Error bounds on the occupation of 6π in SiAs⁻

SiAs⁻ has a bond of 2.11 Å, with z pointing from Si to As. Ĥ is the Coulomb Hamiltonian of 10 electrons (38 more are frozen) in 8 orbitals: 10σ² 11σ² 12σ² 5π⁴ of Hartree–Fock (RHF) in aug-cc-pVDZ, and the span of their 3 most occupied MP2 natural virtuals. Its rounded integrals define a finite-basis problem, not the continuum one. Energies are in mEh, with totals counted from E(RHF) = −2523.119 Eh. The Fock levels are 10σ −571 (69% on As), 11σ −309 (59% on Si), 12σ −126 (52% on Si), 5π −101 (67% on As), 6π 283 (61% on Si) and 13σ 523 (56% on Si). Percentages are uncertified weights of orbitals on atoms and, below, of vectors in excitations i → a of the RHF determinant (only the largest are listed).

ψ is the lowest of 328 ¹A₁ states (in C₂v), and A is the occupation of 6π, the number of electrons in that shell. Operators are projected on these states. Enclose ⟨A⟩ in ψ from the means E, a and standard deviations σ, Δ of Ĥ, A in trial states φ: configuration interaction truncated by excitation rank. A sharp floor under the second level may be used. Bounds are rounded outwards. Widths are taken from the printed bounds; other table entries, intermediate steps and diagnostics use unrounded values.

As an exception, ratios quoted in the text come from the printed numbers. Bounds on sin θ are rounded up, and the worst-case cos θ down.

The one-electron matrix of A has the rounded eigenvalues 0 (×6), 1 (×2). Filling the unrounded ones from either end with 5 pairs gives A₋ = 0 ≤ A ≤ A₊ = 4. The determinant is an eigenstate of A, with Δ = 0, and its σ² = 250² is 36% 5π² → 6π², 26% 12σ 5π → 6π 13σ and 8.4% 10σ 5π → 6π 13σ. The second ¹A₁ level (94% 5π → 6π), rounded down, is β = 99. A verified Cholesky factorization of Ĥ − β plus a rank-one term proves that only ψ lies below it (this step needs the whole matrix, and is not timed below).

Write ψ = φ cos θ + χ sin θ, with χ ⊥ φ. Any admixture of levels above β adds to the spread of φ's energy, so (Temple, Eckart) tan θ ≤ σ/(β − E), which for CISD is 94.54/(99 + 65.0): at worst, sin θ = 0.4995 and cos θ = 0.8663. If B ⪰ 0 has mean b in φ, Cauchy–Schwarz gives ⟨B⟩ ≥ ⟨ψ|B|φ⟩²/b ≥ (b cos θ − Δ sin θ)²/b for a positive bracket (Weinhold). Here a = 0.122 and Δ = 0.4604. For B = A the bracket is 0.122×0.8663 − 0.4604×0.4995 = −0.124, which adds nothing to A₋. For B = 4 − A the bracket is 3.878×0.8663 − 0.4604×0.4995 = 3.130, so ⟨A⟩ ≤ 4 − 3.130²/3.878 ≈ 1.48.

The same steps for each trial state, with the milliseconds taken to find it, give:
φ | dimension | ms | E | σ | a | Δ | sin θ ≤ | lower | upper
RHF | 1 | <0.1 | 0.0 | 250 | 0.000 | 0 | 0.930 | A₋ | 3.46
CISD | 44 | 0.2 | −65.0 | 94.5 | 0.122 | 0.460 | 0.500 | A₋ | 1.48
CISDT | 127 | 0.6 | −66.4 | 81.3 | 0.129 | 0.476 | 0.442 | A₋ | 1.25
CISDTQ | 251 | 2 | −71.0 | 22.1 | 0.156 | 0.534 | 0.129 | 0.04 | 0.36
CISDTQ5 | 309 | 4 | −71.2 | 11.2 | 0.158 | 0.538 | 0.0659 | 0.09 | 0.25

The width at CISDTQ5 is 101% of 0.159, the distance from RHF's 0 to the uncertified true 0.159.

Diagonalization (uncertified) gives E₀ = −71.29 and ⟨A⟩ = 0.1589, and locates the slack. For some of the trial states, the table compares the bound on sin θ that an exact E₀ would allow with the true value, and then shows what the error χ is made of and how much it changes ⟨A⟩:
φ | E − E₀ | Eckart's √((E − E₀)/(β − E₀)) | true sin θ | χ | cosine of χ and (A − a)φ | linear term, sin 2θ ⟨χ, Aφ⟩ | ⟨A⟩ − a
CISD | 6.3 | 0.20 | 0.075 | 67% quadruples | 0.32 | 0.022 | 0.037
CISDT | 4.9 | 0.17 | 0.066 | 84% quadruples | 0.28 | 0.018 | 0.030
CISDTQ | 0.26 | 0.040 | 0.013 | 68% 5-fold excitations | 0.14 | 0.0019 | 0.0024
CISDTQ5 | 0.068 | 0.020 | 0.0062 | 96% 6-fold excitations | 0.079 | 0.00053 | 0.00068

At CISDT, the bound on sin θ is 6.7 times the truth: it allows for an error only 170 above E₀, while the root-mean-square excitation is 1230. For CISDT, (A − a)φ is 90% doubles and χ mainly quadruples, and taking the two as parallel overstates the linear term 3.6-fold.

With CISDTQ5's sin θ ≤ 0.0659, other observables are bounded too:
observable | range | RHF | a | Δ | lower | upper
quadrupole moment Θ_zz, ½Σq(3z² − r²) over all charges q, about the centre of nuclear charge (in ea₀²) | [−42.7, 24.4] | −5.1 | −5.5 | 9.64 | −7.0 | −4.1
dipole moment μ_z, Σqz over all charges q, about the centre of nuclear charge (in D) | [−32.2, 41.6] | 1 | 1.5 | 8.64 | 0.1 | 2.8

Varying Si–As, with new orbitals, CISDTQ5 gives:
Si–As | β − E | σ | sin θ ≤ | range | a | Δ | lower | upper
1.80 Å | 230 | 7.01 | 0.0306 | [0, 4] | 0.107 | 0.445 | 0.081 | 0.138
2.11 Å | 170 | 11.2 | 0.0659 | [0, 4] | 0.16 | 0.538 | 0.09 | 0.25
2.50 Å | 117 | 17.8 | 0.151 | [0, 4] | 0.26 | 0.678 | 0.09 | 0.55
2.80 Å | 92 | 22.0 | 0.233 | [0, 4] | 0.38 | 0.796 | 0.09 | 0.93
3.40 Å | 69 | 12.6 | 0.180 | [0, 4] | 0.51 | 0.768 | 0.25 | 0.89